Lehmann's bounds on three ¹Σ⁺ levels of LiHeH⁴⁺ (line with spacings R and 3R/2, R = 1.25 bohr)

Two electrons move in the continuum around fixed nuclei: Li, H and He lie on a line in that order, with spacings R and 3R/2, where R = 1.25. In atomic units Ĥ = h₁ + h₂ + 1/r₁₂, with h = −∇²/2 − 3/r_Li − 1/r_H − 2/r_He. Energies omit the nuclear repulsion, 3/1.25 + 2/1.875 + 6/3.125 ≈ 5.387. The point group is C∞v, of whose rotations about the z axis only multiples of 45° are used to sort the states. In the sector ¹Σ⁺ (totally symmetric), the levels are E₀ ≤ E₁ ≤ …, with each multiplet counted once. Enclose the lowest few together.

Energy bounds are rounded outwards (lower ones and ρ down, upper ones up), and certified gaps are rounded up. Heights above E₀ and their percentages come from the printed bounds.

The states of h below −1 are counted by the eigenvalues above 1 of its Birman–Schwinger kernel. Expanding that in 1950 Sturmians, with a bound on the rest, shows that eigenvalue number 23 is at most 0.977, so there are only 22: 8×σ + 5×π + 2×δ. Gaussian orbitals |i⟩ approximate those, and 5×σ + 2×π more allow for correlation. Bounds on their residuals prove h ≥ Σ eᵢ|i⟩⟨i| − 1(1 − P), where P projects on all 31. These are the main ones used below, with their radius about the centre of charge, their mean inverse distance from each kind of centre (which shows where they sit) and their e:

orbital | √⟨r²⟩ | ⟨1/r_Li⟩ | ⟨1/r_H⟩ | ⟨1/r_He⟩ | e
1σ | 1.33 | 2.97 | 0.84 | 0.33 | −5.972
2σ | 1.75 | 0.45 | 0.79 | 1.63 | −3.617
3σ | 1.44 | 0.81 | 1.27 | 0.94 | −3.076
4σ | 2.5 | 0.81 | 0.50 | 0.28 | −2.088
5σ | 2.6 | 0.50 | 0.58 | 0.50 | −1.641
6σ | 2.4 | 0.55 | 0.58 | 0.64 | −1.581
7σ | 3.4 | 0.34 | 0.42 | 0.52 | −1.370

Without repulsion a configuration has its bare energy, the sum of its e. A state with an electron outside P is only known to lie above −5.972 − 1 = −6.972, a ceiling on every bound from these orbitals. Bazley's projection restores part of the repulsion: by Cauchy–Schwarz, 1/r₁₂ is at least the operator that is (Q r₁₂ Q)⁻¹ on a set Q of configurations and 0 elsewhere, so that replacement lowers every level.

Alone in Q, a configuration is lifted by 1/⟨r₁₂⟩, which is less than its true ⟨1/r₁₂⟩, while the others stay at their bare energies. The lowest few are:

sector | configuration | bare | ⟨r₁₂⟩ | bare + 1/⟨r₁₂⟩ | ⟨1/r₁₂⟩
¹Σ⁺ | (1σ)² | −5.972 − 5.972 = −11.944 | 0.7375 | −10.59 | 1.86
¹Σ⁺ | 1σ 2σ | −5.972 − 3.617 = −9.589 | 2.696 | −9.22 | 0.455
¹Σ⁺ | 1σ 3σ | −5.972 − 3.076 = −9.048 | 1.858 | −8.51 | 0.822
¹Σ⁺ | 1σ 4σ | −5.972 − 2.088 = −8.060 | 1.803 | −7.51 | 0.776
¹Σ⁺ | 1σ 5σ | −5.972 − 1.641 = −7.613 | 2.711 | −7.24 | 0.512
¹Σ⁺ | 1σ 6σ | −5.972 − 1.581 = −7.553 | 2.784 | −7.19 | 0.526
¹Σ⁺ | 1σ 7σ | −5.972 − 1.370 = −7.342 | 3.789 | −7.08 | 0.342

That projection supplies a ρ ≤ Eₙ. Take the lowest n Ritz functions ψ of K correlated Gaussians, with upper bounds λ and residuals r = (Ĥ − λ)ψ. If their matrix of (Ĥ − x)(Ĥ − ρ) has k negative eigenvalues, then at least k levels lie between x and ρ, so Eₙ₋ₖ > x. That is Lehmann's bound. Even with half its kinetic energy, h is certified to stay above −12. So with T the electrons' kinetic energy and any s > 0, Ĥ + c ≥ (T + s)/2 for c = 24 + s/2. Dividing the product by Ĥ + c gives a weighted bound, in which (ρ + c)μ takes the place of ‖r‖² when x is near λ, for a certified μ ≥ 2⟨r|(T + s)⁻¹|r⟩. For comparison, "one by one" estimates the gap from applying that to single functions from the top down, each taking as its ρ the better of the result for the level above and Bazley's bound on it.

¹Σ⁺ has 13·14/2 (σ⊗σ) + 7·8/2 (π⊗π) + 2·3/2 (δ⊗δ) = 122 configurations. With Q made from the lowest orbitals:

orbitals | size of Q | E₀ ≥ | E₁ ≥ | E₂ ≥ | E₃ ≥
1 | 1 | −10.589 | −9.589 | −9.048 | −8.060
2 | 3 | −10.584 | −9.214 | −9.048 | −8.060
3 | 6 | −10.562 | −9.203 | −8.386 | −8.060
5 | 7 | −10.559 | −9.203 | −8.384 | −8.060
8 | 13 | −10.534 | −9.202 | −8.381 | −7.613
12 | 25 | −10.522 | −9.200 | −8.348 | −7.480
22 | 54 | −10.513 | −9.200 | −8.342 | −7.464
26 | 79 | −10.492 | −9.198 | −8.316 | −7.460
31 | 122 | −10.383 | −9.195 | −8.287 | −7.426

Take n = 3, ρ = −7.426, s = 5 and c = 26.5. In brackets is each Ritz value's gap to its weighted lower bound, with both rounded outwards:

K | λ₀ | λ₁ | λ₂ | seconds
12 | −10.165 (1.464) | −9.099 (1.936) | −8.130 (2.467) | 0.5
24 | −10.223 (0.175) | −9.152 (0.499) | −8.206 (1.018) | 1.2
48 | −10.232 (0.036) | −9.172 (0.072) | −8.227 (0.230) | 2.7
96 | −10.2345 (0.0042) | −9.174 (0.011) | −8.231 (0.029) | 8.0
192 | −10.23476 (0.00040) | −9.17505 (0.00082) | −8.2318 (0.0028) | 26
384 | −10.234785 (0.000046) | −9.175083 (0.000100) | −8.23187 (0.00037) | 110

At K = 384, the certified gaps compare with the estimates from the matrix's diagonal alone:

level | ‖r‖²/(ρ − λ) | unweighted gap | μ(ρ + c)/(ρ − λ) | weighted gap | one by one
E₀ | 0.580/2.808785 ≈ 0.21 | 0.22 | 6.64×10⁻⁶·19.074/2.808785 ≈ 4.5×10⁻⁵ | 0.000046 | 0.00011
E₁ | 0.546/1.749083 ≈ 0.31 | 0.32 | 9.07×10⁻⁶·19.074/1.749083 ≈ 9.9×10⁻⁵ | 0.000100 | 0.00018
E₂ | 0.462/0.80587 ≈ 0.57 | 0.57 | 1.53×10⁻⁵·19.074/0.80587 ≈ 0.00036 | 0.00037 | 0.00036

level | leading configurations (uncertified) | best enclosure | height above E₀
E₀ | (1σ)² 96% | [−10.234831, −10.234785] | —
E₁ | 1σ 2σ 93%, 1σ 3σ 6% | [−9.175183, −9.175083] | [1.059602, 1.059748] (±0.0069%)
E₂ | 1σ 3σ 88%, 1σ 2σ 5% | [−8.23224, −8.23187] | [2.002545, 2.002961] (±0.010%)